Ising model on the close-packed bilayer, with J₁, J₁′, J₃ and Y

The infinite close-packed bilayer consists of the integer points (x, y, z) with z = 0 or 1 and x − y ≡ z mod 3, with metric R² = x² + xy + y² + 2z². Each site has a spin σ = ±1, and H = Σ J σᵢσⱼ + Σ Y σᵢσⱼσₖσₗ, counting each pair once, with couplings labelled by symmetry class. Y acts on every image of the tetrahedron (0,0,0), (1,1,0), (1,0,1), (0,2,1) (3 per site).

class | R² | example | pairs per site
1 | 3 | (0,0,0) to (1,1,0), Δz = 0 | 3
1′ | 3 | (0,0,0) to (1,0,1), Δz = ±1 | 3/2
3 | 9 | (0,0,0) to (3,0,0), Δz = 0 | 3

Bound the ground-state energy per site, E₀, for (J₁, J₁′, J₃, Y) = (10, 9, −1, −2), (20, −21, 2, −3), (3, 2, 1, −1) and (−5, 1, 4, −1).

With spatial averages C = ⟨σᵢσⱼ⟩ and U = ⟨σᵢσⱼσₖσₗ⟩, the energy per site is E = 3J₁C₁ + (3/2)J₁′C₁′ + 3J₃C₃ + 3YU. An inequality that holds in every state of a small cluster can be averaged over all the cluster's symmetry images. That makes it a linear constraint on these moments in any configuration, periodic or not. Below, a, b, c, … are the values on a cluster's sites, in order, and brackets give the classes of their pairs. Each step adds a constraint that the last optimum violates, and minimizes E again. The steps were picked from a wider search, with the final certificate known.

For (10, 9, −1, −2), E = 30C₁ + (27/2)C₁′ − 3C₃ − 6U. Term by term, E ≥ −105/2 at the moments (C₁, C₁′, C₃, U) = (−1, −1, 1, 1).
On the equilateral triangle a (0,0,0), b (1,1,0), c (−1,2,0) [all pairs in class 1], ⟨(a+b+c)²⟩ = 3 + 6C₁ ≥ 1, as the sum is odd, so L₁ = 1 + 3C₁ ≥ 0. It was −2 at the last optimum; now linear programming gives E ≥ −65/2 at (−1/3, −1, 1, 1).
On the equilateral triangle a (0,0,0), b (1,1,0), c (1,0,1) [ab in class 1; ac, bc in 1′], (a+b+c)² ≥ 1 gives L₂ = 1 + C₁ + 2C₁′ ≥ 0. It was −4/3; now E ≥ −47/2 at (−1/3, −1/3, 1, 1).
On a (0,0,0), b (1,1,0), c (−1,2,0), d (1,0,1), e (0,2,1), add these lines, whose means follow the arrows:
  ac → C₁
  −(abde + bcde) → −2U
Over 2⁵ states the least sum is −1, so L₃ = 1 + C₁ − 2U ≥ 0. It was −4/3; now E ≥ −39/2 at (−1/3, −1/3, 1, 1/3).
On a (0,0,0), b (1,1,0), c (0,3,0), d (1,0,1), e (0,2,1), add:
  ab + de → 2C₁
  ad + bd + be + ce → 4C₁′
  −ac → −C₃
  abde → U
Over 2⁵ states the least sum is −2, so L₄ = 2 + 2C₁ + 4C₁′ − C₃ + U ≥ 0. It was −2/3; now E ≥ −35/2 at (−1/3, −1/3, 1/3, 1/3).
The certificate is E + 35/2 = (25/4)L₁ + (3/4)L₂ + (9/2)L₃ + 3L₄, in which no term is negative. From above, a search of periodic cells suggests σ = −1 only where y + 2z ≡ 0, 1 mod 4 (8-site cell). Per cell 16 of 24, 8 of 12 and 8 of 24 pairs are antiparallel, which matches the optimum, so E₀ = −35/2.
Relative to the ordering energy (a uniformly random configuration’s energy minus this one’s), 35/2, the gap went 200%, 86%, 34%, 11%, 0, and dropping one constraint reopens it to 71% (L₁), 2.9% (L₂), 34% (L₃) or 11% (L₄). For general couplings the multipliers are (4J₁ − J₁′ + 2J₃ + 2Y)/4 on L₁, (3J₁′ + 24J₃)/4 on L₂, (−3J₃ − 3Y)/2 on L₃ and −3J₃ on L₄. Varying J₃ alone, the proof holds for −9/8 ≤ J₃ ≤ 0.

For (20, −21, 2, −3), E = 60C₁ − (63/2)C₁′ + 6C₃ − 9U. With L₁ to L₄, E ≥ −121/2 at (−1/3, 1, −1, 1/3).
On the sites of L₂, (a+b−c)² ≥ 1 gives L₅ = 1 + C₁ − 2C₁′ ≥ 0. It was −4/3; now E ≥ −79/2 at (−1/3, 1/3, −1, 1/3).
On (0,0,0), (3,0,0), (0,3,0) [all pairs in class 3], (a+b+c)² ≥ 1 gives L₆ = 1 + 3C₃ ≥ 0. It was −2; now E ≥ −71/2 at (−1/3, 1/3, −1/3, 1/3).
On a (0,0,0), b (1,1,0), c (−1,2,0), d (0,3,0), e (1,0,1), f (0,2,1), add:
  2(ac + bd + cd) + ab + bc → 8C₁
  ae − cf − 2(bf + df) → −4C₁′
  2ad → 2C₃
  ce − af → 0, in a further class 2, with R² = 6
  −(abef + bcef) → −2U
Over 2⁶ states the least sum is −4, so L₇ = 2 + 4C₁ − 2C₁′ + C₃ − U ≥ 0. It was −2/3; now E ≥ −63/2 at (−1/3, 1/3, 1/3, 1/3).
The certificate is E + 63/2 = (33/4)L₁ + (3/2)L₃ + (39/4)L₅ + 6L₇. Take σ = −1 only where y ≡ 0, 1 mod 4 (8-site cell). Per cell 16 of 24, 4 of 12 and 8 of 24 pairs are antiparallel, which matches the optimum, so E₀ = −63/2.
Relative to the ordering energy, 63/2, the gap went 92%, 25%, 13%, 0, and dropping one constraint reopens it to 27% (L₁), 6.3% (L₃), 35% (L₅) or 13% (L₇). The simpler choice of σ = −1 only where x + y + z ≡ 0 mod 2 (4-site cell) has moments (−1/3, 1/3, −1/3, −1/3), so the certificate's nonzero term is L₃ = 4/3, and it lies (3/2)·(4/3) = 2 above the lower bound.

For (3, 2, 1, −1), E = 9C₁ + 3C₁′ + 3C₃ − 3U. With L₁ to L₇, E ≥ −6 at (−1/3, −1/3, −1/3, 1/3).
On the sites of L₇, add:
  2(ac + bd + cd) + ab + bc → 8C₁
  2(bf + df) + cf − ae → 4C₁′
  2ad → 2C₃
  af − ce → 0, in class 2
  −(abef + bcef) → −2U
Over 2⁶ states the least sum is −4, so L₈ = 2 + 4C₁ + 2C₁′ + C₃ − U ≥ 0. It was −2/3; now E ≥ −5 at (−1/3, 0, −1/3, 1/3).
The certificate is E + 5 = (3/4)L₁ + (3/4)L₃ + (1/2)L₆ + (3/2)L₈. Take σ = −1 only at (0,0,0), (3,0,0), (1,0,1), (1,3,1), with periods (2,2,0), (−2,4,0) (8-site cell). Per cell 16 of 24, 6 of 12 and 16 of 24 pairs are antiparallel, which matches the optimum, so E₀ = −5.
Relative to the ordering energy, 5, the gap went 20%, 0, and dropping one constraint reopens it to 10% (L₃), 11% (L₆) or 20% (L₈). Dropping just L₁ costs nothing. For general couplings the multipliers are (8J₁ − 7J₁′ + 4Y)/8 on L₁, (−3J₁′ − 12Y)/8 on L₃, (4J₃ − J₁′)/4 on L₆ and 3J₁′/4 on L₈. Varying J₁′ alone, the proof holds for 0 ≤ J₁′ ≤ 20/7.

For (−5, 1, 4, −1), E = −15C₁ + (3/2)C₁′ + 12C₃ − 3U. With L₁ to L₈, E ≥ −47/2 at (1, −1, −1/3, 1).
On (0,0,0), (3,0,0), (1,1,0) [ac, bc in 1; ab in 3], (a+b−c)² ≥ 1 gives L₉ = 1 − 2C₁ + C₃ ≥ 0. It was −4/3; now E ≥ −12 at (1/3, −2/3, −1/3, 2/3).
On the sites of L₄, add:
  bd + ce → 2C₁′
  ac → C₃
  −abde → −U
Over 2⁵ states the least sum is −2, so L₁₀ = 2 + 2C₁′ + C₃ − U ≥ 0. It was −1/3; now E ≥ −47/4 at (1/3, −1/2, −1/3, 2/3).
On a (0,0,0), b (3,0,0), c (1,1,0), d (1,0,1), e (2,1,1), f (0,2,1), add:
  −ef → −C₁
  ad + be → 2C₁′
  2ab → 2C₃
  bd − af → 0, in class 2
  ae − bf → 0, in a further class 3′, with R² = 9
  −(acdf + bcde) → −2U
Over 2⁶ states the least sum is −3, so L₁₁ = 3 − C₁ + 2C₁′ + 2C₃ − 2U ≥ 0. It was −1/3; now E ≥ −23/2 at (1/3, −1/3, −1/3, 2/3).
On a (0,0,0), b (3,0,0), c (1,1,0), d (0,3,0), e (1,0,1), f (2,1,1), g (0,2,1), add:
  −(ac + bc + cd) → −3C₁
  ab + ad + bd → 3C₃
  −(aceg + bcef + cdfg) → −3U
Over 2⁷ states the least sum is −3, so L₁₂ = 1 − C₁ + C₃ − U ≥ 0. It was −1/3; now E ≥ −11 at (1/3, −2/3, −1/3, 1/3).
The certificate is E + 11 = (7/8)L₆ + (51/8)L₉ + (3/4)L₁₀ + (9/4)L₁₂. Take σ = −1 only where x − y + z ≡ 0, 1 mod 4 (8-site cell). Per cell 8 of 24, 10 of 12 and 16 of 24 pairs are antiparallel, which matches the optimum, so E₀ = −11.
Relative to the ordering energy, 11, the gap went 114%, 9.1%, 6.8%, 4.5%, 0, and dropping one constraint reopens it to 16% (L₆), 77% (L₉) or 4.5% (L₁₂). Dropping just L₁₀ costs nothing. As U = 1/3 + (1/6)L₆ + (1/2)L₉ − L₁₂, any configuration within ε of E₀ has 1/3 − (4/9)ε ≤ U ≤ 1/3 + (4/21)ε.

The searches whose results were kept took 1 s.